Quantum Max Cut on a graph with 13 vertices and 18 edges, with weights

On 13 qubits, hᵢⱼ = (1 − SWAPᵢⱼ)/2 projects on a singlet. Bound the top eigenvalue λ of Σ w hᵢⱼ over the 18 edges:
w = 3 on 1–2, 1–4, 2–3, 2–13, 3–4, 4–5, 4–7, 5–6, 6–7, 6–12
w = 2 on 11–12, 11–13
w = 1 on 4–8, 4–10, 8–9, 9–10, 9–11, 12–13

Bounds are rounded outwards (lower ones down, upper ones up). Percentages come from the printed bounds, and the share of λ that the matching achieves is rounded down.

Any state's score bounds λ from below. A maximum cut, {1,3,5,7,8,10,12,13} | {2,4,6,9,11}, misses 9–11, 12–13, and scores 38/2 as a product state. Singlets on the matching 2–3, 4–7, 6–12, 8–9, 11–13 leave 1/4 on the other edges, and score 12 + 28/4 = 19.

From above, a star of d edges has Σh ≤ (d+1)/2, so the positive parts of 2⟨h⟩ − 1 form a fractional matching. Its dual, yᵢ + yⱼ ≥ w with y = 3 on {2,4,6}, 3/2 on {11}, 1 on {9} and 1/2 on {12,13} (0 elsewhere), gives λ ≤ (40 + 12.5)/2 = 26.25.

Squares of Hermitian operators are nonnegative, and expand by h² = h and {hᵢⱼ, hᵢₖ} = (hᵢⱼ + hᵢₖ − hⱼₖ)/2. Images are under the 16 symmetries generated by (8 10), (5 7), (1 3) and (1 5)(2 6)(3 7)(12 13).
  (2 − (h₁,₂ + h₂,₃ + h₂,₁₃))² = 4 − 2(h₁,₂ + h₂,₃ + h₂,₁₃) − 0.5(h₁,₃ + h₁,₁₃ + h₃,₁₃), weight 450, 2 images
  (5 − 2(h₁,₄ + h₃,₄ + h₄,₅ + h₄,₇))² = 25 − 10(h₁,₄ + h₃,₄ + h₄,₅ + h₄,₇) − 2(h₁,₃ + h₁,₅ + h₁,₇ + h₃,₅ + h₃,₇ + h₅,₇), weight 9
  (8 − 3(h₁,₄ + h₃,₄ + h₄,₅ + h₄,₇) − (h₄,₈ + h₄,₁₀))² ≤ 64 − 22.5(h₁,₄ + h₃,₄ + h₄,₅ + h₄,₇) − 8.5(h₄,₈ + h₄,₁₀) (non-edges dropped), weight 36
  (8 − 5(h₈,₉ + h₉,₁₀) − 2h₉,₁₁)² = 64 − 37.5(h₈,₉ + h₉,₁₀) − 18h₉,₁₁ − 12.5h₈,₁₀ − 5(h₈,₁₁ + h₁₀,₁₁), weight 8
  (5 − h₉,₁₁ − 3(h₁₁,₁₂ + h₁₁,₁₃))² = 25 − 6h₉,₁₁ − 15(h₁₁,₁₂ + h₁₁,₁₃) − 1.5(h₉,₁₂ + h₉,₁₃) − 4.5h₁₂,₁₃, weight 26
  (3 − 2(h₁₁,₁₂ + h₁₁,₁₃ + h₁₂,₁₃))² = 9 − 6(h₁₁,₁₂ + h₁₁,₁₃ + h₁₂,₁₃), weight 35
The weighted sum is ≥ 0, with constant 2×450×4 + 9×25 + 36×64 + 8×64 + 26×25 + 35×9 = 7606. Dropping non-edges, each coefficient of −h should reach 300w:
  1–2, 2–3, 5–6, 6–7: 450×2 = 900
  1–4, 3–4, 4–5, 4–7: 9×10 + 36×22.5 = 900
  2–13, 6–12: 450×2 = 900
  4–8, 4–10: 36×8.5 = 306
  8–9, 9–10: 8×37.5 = 300
  9–11: 8×18 + 26×6 = 300
  11–12, 11–13: 26×15 + 35×6 = 600
  12–13: 26×4.5 + 35×6 = 327
So λ ≤ 7606/300 < 25.3534.

Diagonalization certifies 24.3785 ≤ λ ≤ 24.3786. Measured from the lower end, the stars are 7.7% off and these squares 4.0%. At level k of a hierarchy, a semidefinite program finds the best sum of squares of degree-k polynomials in Paulis or swaps:
  Pauli level 1 (29 moments): λ ≤ 37.1748, 52% off
  swap level 1 (477 moments, 0.2 s): λ ≤ 24.6789, 1.2% off
  Pauli level 2 (477 moments, 0.6 s): λ ≤ 24.4950, 0.48% off
  swap level 1 plus products of two edges (1279 moments, 3 s): λ ≤ 24.3954, 0.069% off

Uncertified ⟨h⟩ at swap level 1 (in brackets, the top eigenstate), for one edge of each symmetry class: 0.66 (0.67) on 1–2, 0.61 (0.60) on 1–4, 0.64 (0.62) on 2–13, 0.42 (0.40) on 4–8, 0.73 (0.74) on 8–9, 0.37 (0.29) on 9–11, 0.71 (0.70) on 11–12, 0.07 (0.05) on 12–13.

Total spin 13/2 scores 0. For each lower total spin S, the top eigenvalue, and its bound from swap level 1 with ⟨hS²⟩ = S(S+1)⟨h⟩ imposed:
  S = 11/2, irrep [12,1], dimension 13 − 1 = 12: 8.930; bound 8.930
  S = 9/2, irrep [11,2], dimension 78 − 13 = 65: 15.080; bound 15.463
  S = 7/2, irrep [10,3], dimension 286 − 78 = 208: 20.552; bound 20.859
  S = 5/2, irrep [9,4], dimension 715 − 286 = 429: 23.265; bound 23.654
  S = 3/2, irrep [8,5], dimension 1287 − 715 = 572: 24.379; bound 24.649
  S = 1/2, irrep [7,6], dimension 1716 − 1287 = 429: 24.002; bound 24.248
Only S = 3/2 has a bound reaching λ.

By the printed squares alone, the matching achieves 19/25.3534 ≥ 74.9% of λ. With an integral matching the star formula would read (40 + 12)/2 = 26, and the squares prove that too.